A waveguide of width 4 with one bulge

x | 0 | 4 | 7 | 9 | 13 | 17 | 23 | 25 | 28 | 29
ceiling | 4 | 5 | 5 | 6 | 6 | 7 | 7 | 8 | 7 | 5
floor | 0 | 1 | 1 | −1 | −1 | −1 | 0 | 1 | 0 | 1

Two hard walls run straight between these heights, and level beyond them. Bound the eigenvalues λₙ of −∇² below the continuum.

Bounds are rounded outwards (lower ones down, upper ones up), and all levels with the potential V are rounded down. Gaps and percentages come from the printed numbers.

The continuum's edge is π²/16 = 0.6168503. A cross-section of width w costs at least V = π²/w², so the lowest level of −f″ + Vf is a lower bound. Trial states f(x) times the local transverse ground state instead see W = V + (π²(a² + ab + b²)/3 + (a − b)²/4)/w², where a and b are the floor's and ceiling's slopes. So every level of −f″ + Wf is an upper bound (Born–Huang).

x | w | a, b | Ww²
0 to 4 | 4 | 1/4, 1/4 | 17π²/16 = 10.49
4 to 7 | 4 | 0, 0 | π² = 9.870
7 to 9 | 4 to 7 | −1, 1/2 | 5π²/4 + 9/16 = 12.90
9 to 13 | 7 | 0, 0 | π² = 9.870
13 to 17 | 7 to 8 | 0, 1/4 | 49π²/48 + 1/64 = 10.09
17 to 23 | 8 to 7 | 1/6, 0 | 109π²/108 + 1/144 = 9.968
23 to 25 | 7 | 1/2, 1/2 | 5π²/4 = 12.34
25 to 28 | 7 | −1/3, −1/3 | 10π²/9 = 10.97
28 to 29 | 7 to 4 | 1, −2 | 2π² + 9/4 = 21.99

At the energy edge − κ², the solution that decays on the left starts with f′/f = κ. By Sturm, a level lies lower exactly if f has a node or ends with f′/f < −κ. In unit steps, integrate with each step's least V at κ = 0.66, and with its largest W at κ = 0.63. The integration carries unrounded values.

to x | w there | least V | f′/f | largest W | f′/f
1 | 4 | 0.617 | 0.660 | 0.655 | 0.652
2 | 4 | 0.617 | 0.660 | 0.655 | 0.658
3 | 4 | 0.617 | 0.660 | 0.655 | 0.659
4 | 4 | 0.617 | 0.660 | 0.655 | 0.660
5 | 4 | 0.617 | 0.660 | 0.617 | 0.638
6 | 4 | 0.617 | 0.660 | 0.617 | 0.632
7 | 4 | 0.617 | 0.660 | 0.617 | 0.631
8 | 11/2 | 0.326 | 0.490 | 0.806 | 0.734
9 | 7 | 0.201 | 0.343 | 0.426 | 0.550
10 | 7 | 0.201 | 0.271 | 0.201 | 0.342
11 | 7 | 0.201 | 0.229 | 0.201 | 0.241
12 | 7 | 0.201 | 0.203 | 0.201 | 0.179
13 | 7 | 0.201 | 0.186 | 0.201 | 0.136
14 | 29/4 | 0.188 | 0.162 | 0.206 | 0.107
15 | 15/2 | 0.175 | 0.134 | 0.192 | 0.071
16 | 31/4 | 0.164 | 0.103 | 0.179 | 0.028
17 | 8 | 0.154 | 0.069 | 0.168 | −0.024
18 | 47/6 | 0.154 | 0.039 | 0.162 | −0.085
19 | 23/3 | 0.161 | 0.018 | 0.170 | −0.149
20 | 15/2 | 0.168 | 0.004 | 0.177 | −0.227
21 | 22/3 | 0.175 | −0.002 | 0.185 | −0.340
22 | 43/6 | 0.184 | 0.001 | 0.194 | −0.556
23 | 7 | 0.192 | 0.012 | 0.203 | −1.301
24 | 7 | 0.201 | 0.031 | 0.252 | node
25 | 7 | 0.201 | 0.050 | 0.252 | –
26 | 7 | 0.201 | 0.067 | 0.224 | –
27 | 7 | 0.201 | 0.081 | 0.224 | –
28 | 7 | 0.201 | 0.094 | 0.224 | –
29 | 4 | 0.201 | 0.104 | 1.374 | –

The first ends above −0.66 with no node, so no level is below 0.1812. The second has a node, so λ₁ ≤ 0.2200. These and finer steps give these levels, where with V only the first is a bound:

step | levels with V | with W
1 | 0.1935, 0.2587, 0.3329, 0.4388, 0.5646 | 0.2090, 0.2915, 0.3885, 0.5216
1/4 | 0.1966, 0.2632, 0.3409, 0.4518, 0.5794 | 0.2052, 0.2852, 0.3753, 0.4978
1/32 | 0.1975, 0.2646, 0.3436, 0.4563, 0.5846 | 0.2041, 0.2836, 0.3720, 0.4916

Cutting off a lead 1.5 widths down with a Robin wall of coefficient κ leaves a tail that costs at least its threshold minus κ². So λₙ is at least the smaller of that and the cut region's n-th level, which finite elements bound by Lehmann–Goerisch. The same functions, with tails that decay at the rate κ, give upper bounds. Binding is the edge minus the upper bound.

n | κ | lower | upper | binding/edge | gap/binding
1 | 0.6438 | 0.202181 | 0.202182 | 67.2% | 0.00024%
2 | 0.5836 | 0.276108 | 0.276109 | 55.2% | 0.00029%
3 | 0.5066 | 0.360126 | 0.360128 | 41.6% | 0.00078%
4 | 0.3728 | 0.477773 | 0.477775 | 22.5% | 0.0014%
5 | 0.1081 | 0.605137 | 0.605146 | 1.90% | 0.077%

Neumann cuts at x = 0 and 29 leave level 6 at or above 0.6755, so exactly five levels lie below the edge. Of the binding energies of the first five, in steps of 1/32, V gives 101%, 103%, 106%, 115% and 276%, and W gives 100%, 98%, 95%, 90% and nothing.